Proving the ground-state spin of a linear bridge between formally t₂g¹ and t₂g³ ions as the crystal field varies

The cluster has eight orbitals and eight electrons, with model parameters in eV:
- ion A: orbitals xz, yz and xy at ε = 0.5, with yz raised by 1; U = 3, J = 0.5
- ligand L: orbitals x and y at ε = 0; no interaction
- ion B: orbitals xz, yz and xy at ε = −4, with yz raised by 1; U = 3, J = 0.5
Each atom has Σ εᵢnᵢ + U Σ nᵢ↑nᵢ↓, plus Kanamori's (U − 5J/2)nᵢnⱼ − 2J Sᵢ·Sⱼ + J(c†ᵢ↑c†ᵢ↓cⱼ↓cⱼ↑ + h.c.) for each pair of its orbitals. The hopping −t Σσ (c†ᵢσ cⱼσ + h.c.) has t = 0.7 for A(xz)–L(x), A(yz)–L(y), B(xz)–L(x) and B(yz)–L(y).

Let H(λ) be this Hamiltonian with λ eV added to the levels of A(yz) and B(yz). E(S) is the finite model's lowest energy with eight electrons and total spin S. Which spin is lowest at each point of 0 ≤ λ ≤ 1.5?

Lower bounds are rounded down, intervals where the spin is proved are rounded inwards, and those that contain a crossing outwards. Percentages come from the printed intervals.

Values on a grid prove nothing in between, but each E is a minimum of functions linear in λ, and so is concave. It therefore lies above the chord through any two lower bounds, between their points, and below the straight line ⟨H(λ)⟩ of any one trial state, whose slope is that state's occupation of the raised orbitals. The lower bounds below come from verified Cholesky factorizations (the numbers of multiplets are 2352 for S = 1 and 720 for S = 2; 30 s in all), and the lines from the lowest state at each point, rounded upwards.

λ | E(1) ≥ | line above E(1) | E(2) ≥ | line above E(2) | other spins ≥
0 | −6.9274 | −6.9273 + 1.0972λ | −6.9418 | −6.9417 + 1.0999λ | −6.2821
0.5 | −6.3840 | −6.9227 + 1.0776λ | −6.3973 | −6.9368 + 1.0792λ | −6.1762
0.6 | −6.2764 | −6.9209 + 1.0743λ | −6.2896 | −6.935 + 1.0758λ | −6.1587
0.7 | −6.1692 | −6.9189 + 1.0713λ | −6.1822 | −6.9329 + 1.0727λ | −6.1422
0.72 | −6.1595 | −6.2734 + 0.1585λ | −6.1607 | −6.9325 + 1.0721λ | −6.1390
0.73 | −6.1579 | −6.2728 + 0.1576λ | −6.1500 | −6.9323 + 1.0717λ | −6.1374
1.5 | −6.0575 | −6.2193 + 0.108λ | −5.3326 | −6.9119 + 1.053λ | −6.0367

The lines above E(1) from λ = 0.73 and 1.5 meet at λ ≈ 1.0786, at a height of −6.1028. The nearest rival chord, under the other spins, is at −6.0918 there and clears both ends too, so S = 1 on that whole interval. Between λ = 0.73 and 0.72, the chord under E(2) minus the line −6.2728 + 0.1576λ above E(1) goes from 0.007752 to −0.001372, which gives S = 1 from 0.73 down to 0.72151. The points were chosen one at a time, each near the middle of a long stretch that was still open. Using every interval's chords and the lines from its two ends, they decide this much:

point added | proved | share of the range left open
0 and 1.5 | S = 2 on (0, 0.02); S = 1 on (1.13, 1.5) | 74%
0.5 | S = 2 on (0, 0.51); S = 1 on (0.85, 1.5) | 23%
0.6 | S = 2 on (0, 0.61); S = 1 on (0.76, 1.5) | 10%
0.7 | S = 2 on (0, 0.713); S = 1 on (0.741, 1.5) | 1.9%
0.73 | S = 2 on (0, 0.7185); S = 1 on (0.7216, 1.5) | 0.21%
0.72 | S = 2 on (0, 0.72128); S = 1 on (0.72151, 1.5) | 0.015%

The quintet and the triplet cross somewhere in 0.72128 ≤ λ ≤ 0.72151. At λ = 0.72 their lines' slopes are 1.0721 and 0.1585, so raising λ favours the triplet.